Density-matrix bounds for H₂PCO as the C–O bond stretches, (7e, 6o)

The model geometry is C1, with these bond lengths in Å: C–O 1.17; C–P 1.90; P–H1 1.42; P–H2 1.42. Angles: O–C–P 128°, H1–P–C 94°, H2–P–C 95°. Dihedrals: H1–P–C–O 150°, H2–P–C–O 55°. From there C–O is set to r = 1, 1.17, 1.4, 1.7, 2 and 2.3 Å, the pieces moving rigidly. At each point H is the Coulomb Hamiltonian of 7 electrons in the 6 natural orbitals of a doublet CASSCF/cc-pVDZ solution, with 12 inner orbitals kept full. This finite model is defined by its integrals in double precision, and its lower bounds say nothing about the continuum.

Orbitals at 1.17 Å (main atomic weights):
1: π(C–O); O 2p 67%, C 2p 20%
2: σ(C–O); O 2p 65%, C 2p 29%
3: π(C–O); O 2p 68%, C 2p 30%
4: π*(C–O); C 2p 45%, O 2p 26%
5: π*(C–O); C 2p 64%, O 2p 29%
6: σ*(C–O); C 2p 32%, C 2s 21%, O 2p 20%, non-valence 11%

E(r) is H's lowest doublet eigenvalue, in millihartree (mEh) from −454.576 hartree. The correlation energy will mean its depth below Φ, the high-spin determinant of these orbitals with most weight in that state. How do the lower bounds hold up along this path, and what do they prove about its shape?

Energy bounds are rounded outwards (lower ones down, upper ones up). The gaps and percentages that follow come from the printed numbers.

⟨H⟩ is linear in the one- and two-electron density matrices (the moments), so its minimum under conditions that every state obeys is a lower bound, here certified in interval arithmetic. The minimizing moments are called the optimum. With annihilators a, occupations n = a†a and their total N, ⟨B†B⟩ ≥ 0 for any linear combination B of monomials aa (D), a†a† (Q) or a†a (G). For aaa (T1) or a†aa (T2), the three-electron terms cancel in ⟨B†B + BB†⟩ ≥ 0. With S_z = S = 1/2, the sum rules are ⟨X(N↑ − 4)⟩ = ⟨X(N↓ − 3)⟩ = ⟨XS₊⟩ = 0 for X = 1 or a†a.

Full CI gives the trial state Ψ, which is numerically exact, so the gaps below are the lower bounds' own slack.
r | natural occupations | weight of Φ | correlation energy | E ≤
1 Å | 2.00 1.98 1.97 1.01 0.04 0.01 | 0.97 | 63.3 | 5.287
1.17 Å | 1.98 1.98 1.94 1.02 0.06 0.02 | 0.95 | 88.4 | −88.340
1.4 Å | 1.96 1.96 1.90 1.03 0.10 0.04 | 0.91 | 126 | −44.175
1.7 Å | 1.92 1.91 1.79 1.06 0.22 0.10 | 0.81 | 181 | 60.05
2 Å | 1.88 1.80 1.55 1.10 0.46 0.22 | 0.61 | 249 | 133.05
2.3 Å | 1.96 1.55 1.23 1.03 0.78 0.46 | 0.38 | 329 | 167.00
At 2.3 Å, Φ is a poor reference. It may lie well above the Hartree–Fock determinant, which would make the relative gaps there look smaller.

Lower bounds, with each gap as a share of the correlation energy:
r | DQ | DQG | DQG+T1 | DQG+T1+T2
1 Å | −179.9 (293%) | 3.558 (2.7%) | 4.362 (1.5%) | 5.232 (0.087%)
1.17 Å | −399 (351%) | −91.42 (3.5%) | −90.195 (2.1%) | −88.521 (0.20%)
1.4 Å | −547 (399%) | −50.14 (4.7%) | −48.21 (3.2%) | −44.849 (0.53%)
1.7 Å | −722 (432%) | 47.69 (6.8%) | 51.75 (4.6%) | 57.91 (1.2%)
2 Å | −886 (409%) | 116.01 (6.8%) | 122.17 (4.4%) | 129.27 (1.5%)
2.3 Å | −1017 (360%) | 154.60 (3.8%) | 159.86 (2.2%) | 163.71 (1.0%)
mean seconds | 1 | 1.5 | 2.5 | 16

Next is the DQG optimum, uncertified. An eigenvalue is the least value of a condition's mean square over B with coefficients of norm 1 (– if above −10⁻⁵). At 2 Å and 2.3 Å another doublet is so close that the optimum may resemble a mixture of states.
r | DQG gap | largest difference from Ψ's occupations | T1 eigenvalue | T2 eigenvalue | gap closed by T1
1 Å | 1.729 | 0.0026 | −0.00090 | −0.0017 | 47%
1.17 Å | 3.08 | 0.0060 | −0.0016 | −0.0027 | 40%
1.4 Å | 5.965 | 0.014 | −0.0037 | −0.0064 | 32%
1.7 Å | 12.36 | 0.023 | −0.013 | −0.022 | 33%
2 Å | 17.04 | 0.090 | −0.034 | −0.054 | 36%
2.3 Å | 12.40 | 0.25 | −0.054 | −0.078 | 42%

At 1.17 Å, Ψ has the leading weights |222100⟩ 0.954, |220120⟩ 0.016, |121210⟩ 0.010 (digits are occupations of that point's natural orbitals, in order). The DQG optimum violates T1, for example on orbitals 1 [π(C–O)], 2 [σ(C–O)] and 6 [σ*(C–O)]. Take B₁ = a₆↑a₁↓a₁↑ and B₂ = a₆↑a₂↑a₁↓ (braces are anticommutators).
rounded mean of | Ψ | DQG
{B₁†, B₁} = n₁↑n₁↓n₆↑ + (1−n₁↑)(1−n₁↓)(1−n₆↑) = 1 − n₁↑ − n₁↓ − n₆↑ + n₁↑n₁↓ + n₁↑n₆↑ + n₁↓n₆↑ | 0.0071 | 0.0064
{B₂†, B₂} = n₁↓n₂↑n₆↑ + (1−n₁↓)(1−n₂↑)(1−n₆↑) | 0.0013 | 0.0000
{B₁†, B₂} = −[n₁↓n₆↑ − (1−n₁↓)(1−n₆↑)]a†₁↑a₂↑ = (1 − n₁↓ − n₆↑)a†₁↑a₂↑ | −0.0022 | −0.0021
In the last column B₂ has a mean square of about zero, which by Cauchy–Schwarz leaves no room for such a cross term. For B = B₁ + 2B₂, ⟨B†B + BB†⟩ = 0.0064 + 4×0.0000 − 4×0.0021 = −0.0020, against 0.0035 in Ψ. Alone, this 2×2 block gives E ≥ −91.40, closing 0.6% of the gap.

That optimum also violates T2, for example on orbitals 2 [σ(C–O)], 3 [π(C–O)], 5 [π*(C–O)] and 6 [σ*(C–O)]. Take B₁ = a†₂↓a₆↑a₃↑ and B₂ = a†₆↓a₆↑a₅↑.
rounded mean of | Ψ | DQG
{B₁†, B₁} = (1−n₂↓)n₃↑n₆↑ + n₂↓(1−n₃↑)(1−n₆↑) = n₂↓ − n₂↓n₃↑ − n₂↓n₆↑ + n₃↑n₆↑ | 0.0268 | 0.0295
{B₂†, B₂} = n₅↑n₆↑(1−n₆↓) + (1−n₅↑)(1−n₆↑)n₆↓ | 0.0038 | 0.0023
{B₁†, B₂} = [n₆↑ + (1−n₆↑)]a†₃↑a†₆↓a₅↑a₂↓ = a†₃↑a†₆↓a₅↑a₂↓ | 0.0089 | 0.0096
In the last column the cross term's size exceeds the Cauchy–Schwarz limit √(0.0295×0.0023) = 0.0082. For B = B₁ − 3B₂, ⟨B†B + BB†⟩ = 0.0295 + 9×0.0023 − 6×0.0096 = −0.0074, against 0.0076 in Ψ. Alone, this 2×2 block gains next to nothing.

At 2 Å, where the DQG gap is largest in mEh, Ψ has the leading weights |222100⟩ 0.610, |220120⟩ 0.10, |221110⟩ 0.058. The DQG optimum violates T2, for example on orbitals 2 [σ(C–O)], 3 [π(C–O)], 5 [π*(C–O)] and 6 [σ*(C–O)]. Take B₁ = a†₂↑a₆↑a₃↓ and B₂ = a†₂↑a₅↑a₂↓.
rounded mean of | Ψ | DQG
{B₁†, B₁} = (1−n₂↑)n₃↓n₆↑ + n₂↑(1−n₃↓)(1−n₆↑) = n₂↑ − n₂↑n₃↓ − n₂↑n₆↑ + n₃↓n₆↑ | 0.204 | 0.202
{B₂†, B₂} = (1−n₂↑)n₂↓n₅↑ + n₂↑(1−n₂↓)(1−n₅↑) | 0.033 | −0.001
{B₁†, B₂} = [(1−n₂↑) + n₂↑]a†₃↓a†₆↑a₅↑a₂↓ = a†₃↓a†₆↑a₅↑a₂↓ | −0.058 | −0.053
The last column's −0.001 for B₂ is already impossible, and the cross term makes it worse. For B = B₁ + 3B₂, ⟨B†B + BB†⟩ = 0.202 − 9×0.001 − 6×0.053 = −0.125, against 0.153 in Ψ. Alone, this 2×2 block gives E ≥ 116.08, closing 0.4% of the gap.

That optimum also violates T1, for example on orbitals 2 [σ(C–O)], 5 [π*(C–O)] and 6 [σ*(C–O)]. For B = a₆↑a₅↑a₂↓, {B†, B} = n₂↓n₅↑n₆↑ + (1−n₂↓)(1−n₅↑)(1−n₆↑) = 1 − n₂↓ − n₅↑ − n₆↑ + n₂↓n₅↑ + n₂↓n₆↑ + n₅↑n₆↑ has the mean 0.007 in Ψ, but −0.011 in that optimum. Alone, this inequality gives E ≥ 116.07, closing 0.4% of the gap.

At 2.3 Å, Ψ has the leading weights |222100⟩ 0.379, |220120⟩ 0.185, |221110⟩ 0.107. The DQG optimum violates T2, for example on orbitals 2 [σ(C–O)], 3 [π(C–O)], 5 [π*(C–O)] and 6 [σ*(C–O)]. Take B₁ = a†₂↑a₆↑a₃↓ and B₂ = a†₂↑a₅↑a₂↓.
rounded mean of | Ψ | DQG
{B₁†, B₁} = (1−n₂↑)n₃↓n₆↑ + n₂↑(1−n₃↓)(1−n₆↑) = n₂↑ − n₂↑n₃↓ − n₂↑n₆↑ + n₃↓n₆↑ | 0.362 | 0.346
{B₂†, B₂} = (1−n₂↑)n₂↓n₅↑ + n₂↑(1−n₂↓)(1−n₅↑) | 0.091 | 0.000
{B₁†, B₂} = [(1−n₂↑) + n₂↑]a†₃↓a†₆↑a₅↑a₂↓ = a†₃↓a†₆↑a₅↑a₂↓ | 0.149 | 0.111
In the last column B₂ has a mean square of about zero, which by Cauchy–Schwarz leaves no room for such a cross term. For B = B₁ − 3B₂, ⟨B†B + BB†⟩ = 0.346 + 9×0.000 − 6×0.111 = −0.320, against 0.287 in Ψ. Alone, this 2×2 block, the better of two tried, gives E ≥ 154.74, closing 1.1% of the gap.

One point's lower bound and another's upper bound enclose E(2.3 Å) − E(1.17 Å), which the trial energies put at 255.34.
conditions | at least | at most | width over that
DQG | 154.60 − (−88.340) = 242.94 | 167.00 − (−91.42) = 258.42 | 6.1%
DQG+T1 | 159.86 − (−88.340) = 248.2 | 167.00 − (−90.195) = 257.195 | 3.5%
DQG+T1+T2 | 163.71 − (−88.340) = 252.05 | 167.00 − (−88.521) = 255.521 | 1.4%
DQG proves that 1.17 Å is the lowest of these points in this orbital space, whereas DQ cannot rule out 1 Å, 1.4 Å, 1.7 Å, 2 Å or 2.3 Å.